Density-matrix bounds for HBOH⁻ as the B–H1 bond stretches, (6e, 6o)

The model geometry is planar Cs, with these bond lengths in Å: B–O 1.42; B–H1 1.30; O–H2 0.96. Angles: H1–B–O 102°, H2–O–B 103°. Dihedral: H1–B–O–H2 180°. From there B–H1 is set to r = 1.1, 1.3, 1.6, 1.9, 2.2, 2.6 and 3.2 Å, the pieces moving rigidly. At each point H is the Coulomb Hamiltonian of 6 electrons in the 6 natural orbitals of a ¹A′ CASSCF/cc-pVDZ solution, with 5 inner orbitals (5 a′) kept full. This finite model is defined by its integrals in double precision, and its lower bounds say nothing about the continuum.

Orbitals at 1.3 Å (Cs labels; main atomic weights; outer means beyond the valence shells):
1 (a′): σ(B–H1); H1 1s 47%, B 2p 34%
2 (a″): O 2pπ
3 (a′): σ(O–H2); O 2p 56%, H2 1s 28%
4 (a′): σ*(O–H2); H2 1s 56%, O 2p 24%
5 (a″): partly outer O p
6 (a′): σ*(B–H1); H1 1s 40%, B 2p 38%

E(r) is H's lowest singlet eigenvalue, in millihartree (mEh) from −100.623 hartree. The correlation energy will mean its depth below the restricted Hartree–Fock solution of H that is reached from Φ, the closed-shell determinant of these orbitals with most weight in that state. How do the lower bounds hold up along this path, and do MP2 or coupled cluster fall below them?

Energy bounds are rounded outwards (lower ones down, upper ones up), and MP2, CCSD and CCSD(T) energies towards E. The bounds' gaps, and the percentages that follow, come from the printed numbers.

⟨H⟩ is linear in the one- and two-electron density matrices (the moments), so its minimum under conditions that every state obeys is a lower bound, here certified in interval arithmetic. The minimizing moments are called the optimum. With annihilators a, occupations n = a†a and their total N, ⟨B†B⟩ ≥ 0 for any linear combination B of monomials aa (D), a†a† (Q) or a†a (G). For aaa (T1) or a†aa (T2), the three-electron terms cancel in ⟨B†B + BB†⟩ ≥ 0. The moments are spin-invariant, and obey the sum rules ⟨X(N − 6)⟩ = ⟨XS_z⟩ = 0 for X = 1 or a†a.

Full CI gives the trial state Ψ (¹A′), which is numerically exact, so the gaps below are the lower bounds' own slack.
r | natural occupations | weight of Φ | correlation energy | E ≤
1.1 Å | 1.99 1.98 1.98 0.02 0.02 0.01 | 0.97 | 62.0 | −47.577
1.3 Å | 1.98 1.98 1.97 0.02 0.02 0.02 | 0.97 | 64.8 | −65.303
1.6 Å | 1.98 1.98 1.97 0.03 0.02 0.02 | 0.96 | 68.5 | −56.819
1.9 Å | 1.98 1.98 1.95 0.05 0.02 0.02 | 0.95 | 71.2 | −40.982
2.2 Å | 1.98 1.98 1.94 0.06 0.02 0.02 | 0.95 | 72.7 | −27.340
2.6 Å | 1.98 1.98 1.93 0.07 0.02 0.02 | 0.95 | 72.9 | −13.572
3.2 Å | 1.98 1.98 1.94 0.06 0.02 0.02 | 0.95 | 70.4 | 0.502

Lower bounds, with each gap as a share of the correlation energy:
r | DQ | DQG | DQG+T1 | DQG+T1+T2
1.1 Å | −168.4 (195%) | −49.215 (2.6%) | −48.055 (0.77%) | −47.682 (0.17%)
1.3 Å | −188.0 (189%) | −67.089 (2.8%) | −65.813 (0.79%) | −65.413 (0.17%)
1.6 Å | −181.1 (181%) | −58.789 (2.9%) | −57.355 (0.78%) | −56.932 (0.16%)
1.9 Å | −165.2 (174%) | −43.05 (2.9%) | −41.530 (0.77%) | −41.097 (0.16%)
2.2 Å | −150.2 (169%) | −29.43 (2.9%) | −27.895 (0.76%) | −27.456 (0.16%)
2.6 Å | −134.3 (166%) | −15.60 (2.8%) | −14.132 (0.77%) | −13.688 (0.16%)
3.2 Å | −117.1 (167%) | −1.318 (2.6%) | −0.053 (0.79%) | 0.389 (0.16%)
mean seconds | 0.08 | 0.2 | 0.3 | 1.1

Next is the DQG optimum, uncertified. An eigenvalue is the least value of a condition's mean square over B with coefficients of norm 1 (– if above −10⁻⁵).
r | DQG gap | largest difference from Ψ's occupations | T1 eigenvalue | T2 eigenvalue | gap closed by T1
1.1 Å | 1.638 | 0.0015 | −0.0018 | −0.0029 | 71%
1.3 Å | 1.786 | 0.0016 | −0.0019 | −0.0032 | 71%
1.6 Å | 1.970 | 0.0018 | −0.0022 | −0.0036 | 73%
1.9 Å | 2.068 | 0.0019 | −0.0025 | −0.0039 | 74%
2.2 Å | 2.09 | 0.0019 | −0.0027 | −0.0041 | 73%
2.6 Å | 2.028 | 0.0019 | −0.0027 | −0.0048 | 72%
3.2 Å | 1.820 | 0.0018 | −0.0025 | −0.0042 | 70%

At 1.3 Å, Ψ has the leading weights |222000⟩ 0.969, |220200⟩ 0.0069, |022002⟩ 0.0065 (digits are occupations of that point's natural orbitals, in order). The DQG optimum violates T2, for example on orbitals 2 [O 2pπ], 3 [σ(O–H2)], 4 [σ*(O–H2)] and 5 [partly outer O p]. Take B₁ = a†₂↓a₄↓a₂↑ and B₂ = a†₃↑a₅↑a₂↑ (braces are anticommutators).
rounded mean of | Ψ | DQG
{B₁†, B₁} = n₂↑(1−n₂↓)n₄↓ + (1−n₂↑)n₂↓(1−n₄↓) = n₂↓ − n₂↑n₂↓ + n₂↑n₄↓ − n₂↓n₄↓ | 0.0026 | 0.0024
{B₂†, B₂} = n₂↑(1−n₃↑)n₅↑ + (1−n₂↑)n₃↑(1−n₅↑) | 0.0004 | −0.0002
{B₁†, B₂} = −[n₂↑ + (1−n₂↑)]a†₃↑a†₄↓a₅↑a₂↓ = −a†₃↑a†₄↓a₅↑a₂↓ | 0.0005 | 0.0013
The last column's −0.0002 for B₂ is already impossible, and the cross term makes it worse. For B = B₁ − 2B₂, ⟨B†B + BB†⟩ = 0.0024 − 4×0.0002 − 4×0.0013 = −0.0036, against 0.0022 in Ψ. Alone, this 2×2 block gives E ≥ −67.046, closing 2.4% of the gap.

That optimum also violates T1, for example on orbitals 2 [O 2pπ], 3 [σ(O–H2)], 4 [σ*(O–H2)] and 5 [partly outer O p]. Take B₁ = a₄↓a₃↑a₂↑ and B₂ = a₅↑a₂↓a₂↑.
rounded mean of | Ψ | DQG
{B₁†, B₁} = n₂↑n₃↑n₄↓ + (1−n₂↑)(1−n₃↑)(1−n₄↓) = 1 − n₂↑ − n₃↑ − n₄↓ + n₂↑n₃↑ + n₂↑n₄↓ + n₃↑n₄↓ | 0.0031 | 0.0027
{B₂†, B₂} = n₂↑n₂↓n₅↑ + (1−n₂↑)(1−n₂↓)(1−n₅↑) | 0.0002 | 0.0000
{B₁†, B₂} = [n₂↑ + (1−n₂↑)]a†₃↑a†₄↓a₅↑a₂↓ = a†₃↑a†₄↓a₅↑a₂↓ | −0.0005 | −0.0013
In the last column B₂ has a mean square of about zero, which by Cauchy–Schwarz leaves no room for such a cross term. For B = B₁ + 2B₂, ⟨B†B + BB†⟩ = 0.0027 + 4×0.0000 − 4×0.0013 = −0.0025, against 0.0019 in Ψ. Alone, this 2×2 block gives E ≥ −67.047, closing 2.4% of the gap.

At 2.2 Å, where the DQG gap is largest in mEh, Ψ has the leading weights |222000⟩ 0.948, |220200⟩ 0.030, |202020⟩ 0.0074. The DQG optimum violates T1, for example on orbitals 1 [O 2pπ], 2 [σ(O–H2)], 5 [σ*(O–H2)] and 6 [partly outer O p]. Take B₁ = a₅↓a₂↑a₁↑ and B₂ = a₆↑a₁↓a₁↑.
rounded mean of | Ψ | DQG
{B₁†, B₁} = n₁↑n₂↑n₅↓ + (1−n₁↑)(1−n₂↑)(1−n₅↓) = 1 − n₁↑ − n₂↑ − n₅↓ + n₁↑n₂↑ + n₁↑n₅↓ + n₂↑n₅↓ | 0.0026 | 0.0017
{B₂†, B₂} = n₁↑n₁↓n₆↑ + (1−n₁↑)(1−n₁↓)(1−n₆↑) | 0.0002 | 0.0001
{B₁†, B₂} = [n₁↑ + (1−n₁↑)]a†₂↑a†₅↓a₆↑a₁↓ = a†₂↑a†₅↓a₆↑a₁↓ | 0.0006 | 0.0016
In the last column the cross term's size exceeds the Cauchy–Schwarz limit √(0.0017×0.0001) = 0.0004. For B = B₁ − B₂, ⟨B†B + BB†⟩ = 0.0017 + 0.0001 − 2×0.0016 = −0.0014, against 0.0016 in Ψ. Alone, this 2×2 block gives E ≥ −29.37, closing 2.9% of the gap.

That optimum also violates T2, for example on orbitals 1 [O 2pπ], 2 [σ(O–H2)], 5 [σ*(O–H2)] and 6 [partly outer O p]. Take B₁ = a†₅↓a₅↑a₁↓ and B₂ = a†₆↑a₅↑a₂↑.
rounded mean of | Ψ | DQG
{B₁†, B₁} = n₁↓n₅↑(1−n₅↓) + (1−n₁↓)(1−n₅↑)n₅↓ = n₅↓ + n₁↓n₅↑ − n₁↓n₅↓ − n₅↑n₅↓ | 0.0026 | 0.0018
{B₂†, B₂} = n₂↑n₅↑(1−n₆↑) + (1−n₂↑)(1−n₅↑)n₆↑ | 0.0009 | 0.0000
{B₁†, B₂} = −[n₅↑ + (1−n₅↑)]a†₁↓a†₆↑a₅↓a₂↑ = −a†₁↓a†₆↑a₅↓a₂↑ | −0.0006 | −0.0016
In the last column B₂ has a mean square of about zero, which by Cauchy–Schwarz leaves no room for such a cross term. For B = B₁ + B₂, ⟨B†B + BB†⟩ = 0.0018 + 0.0000 − 2×0.0016 = −0.0014, against 0.0023 in Ψ. Alone, this 2×2 block gives E ≥ −29.38, closing 2.4% of the gap.

At 3.2 Å, Ψ has the leading weights |222000⟩ 0.951, |220200⟩ 0.027, |202020⟩ 0.0072. The DQG optimum violates T1, for example on orbitals 1 [O 2pπ], 2 [σ(O–H2)], 5 [σ*(O–H2)] and 6 [partly outer O p]. Take B₁ = a₅↓a₂↑a₁↑ and B₂ = a₆↑a₁↓a₁↑.
rounded mean of | Ψ | DQG
{B₁†, B₁} = n₁↑n₂↑n₅↓ + (1−n₁↑)(1−n₂↑)(1−n₅↓) = 1 − n₁↑ − n₂↑ − n₅↓ + n₁↑n₂↑ + n₁↑n₅↓ + n₂↑n₅↓ | 0.0025 | 0.0016
{B₂†, B₂} = n₁↑n₁↓n₆↑ + (1−n₁↑)(1−n₁↓)(1−n₆↑) | 0.0002 | 0.0001
{B₁†, B₂} = [n₁↑ + (1−n₁↑)]a†₂↑a†₅↓a₆↑a₁↓ = a†₂↑a†₅↓a₆↑a₁↓ | 0.0006 | 0.0016
In the last column the cross term's size exceeds the Cauchy–Schwarz limit √(0.0016×0.0001) = 0.0004. For B = B₁ − B₂, ⟨B†B + BB†⟩ = 0.0016 + 0.0001 − 2×0.0016 = −0.0015, against 0.0015 in Ψ. Alone, this 2×2 block, the better of two tried, gives E ≥ −1.262, closing 3.1% of the gap.

MP2, CCSD (iterated from the CISD amplitudes) and CCSD(T) are floating-point values for the same H, on the restricted Hartree–Fock solution that Φ relaxes to.
r | HOMO–LUMO gap (hartree) | MP2 | CCSD | CCSD(T)
1.1 Å | 1.24 | −34.5 | −47.466 | −47.482
1.3 Å | 1.09 | −50.9 | −65.182 | −65.206
1.6 Å | 0.84 | −40.6 | −56.673 | −56.716
1.9 Å | 0.68 | −23.2 | −40.808 | −40.874
2.2 Å | 0.60 | −8.9 | −27.148 | −27.229
2.6 Å | 0.55 | 4.8 | −13.380 | −13.462
3.2 Å | 0.56 | 17.3 | 0.668 | 0.605
All the values shown lie above the upper bounds, and so above E.

One point's lower bound and another's upper bound enclose E(3.2 Å) − E(1.3 Å), which the trial energies put at 65.805.
conditions | at least | at most | width over that
DQG | −1.318 − (−65.303) = 63.985 | 0.502 − (−67.089) = 67.591 | 5.5%
DQG+T1 | −0.053 − (−65.303) = 65.25 | 0.502 − (−65.813) = 66.315 | 1.6%
DQG+T1+T2 | 0.389 − (−65.303) = 65.692 | 0.502 − (−65.413) = 65.915 | 0.34%
DQG proves that 1.3 Å is the lowest of these points in this orbital space, whereas DQ cannot rule out 1.1 Å, 1.6 Å, 1.9 Å, 2.2 Å, 2.6 Å or 3.2 Å.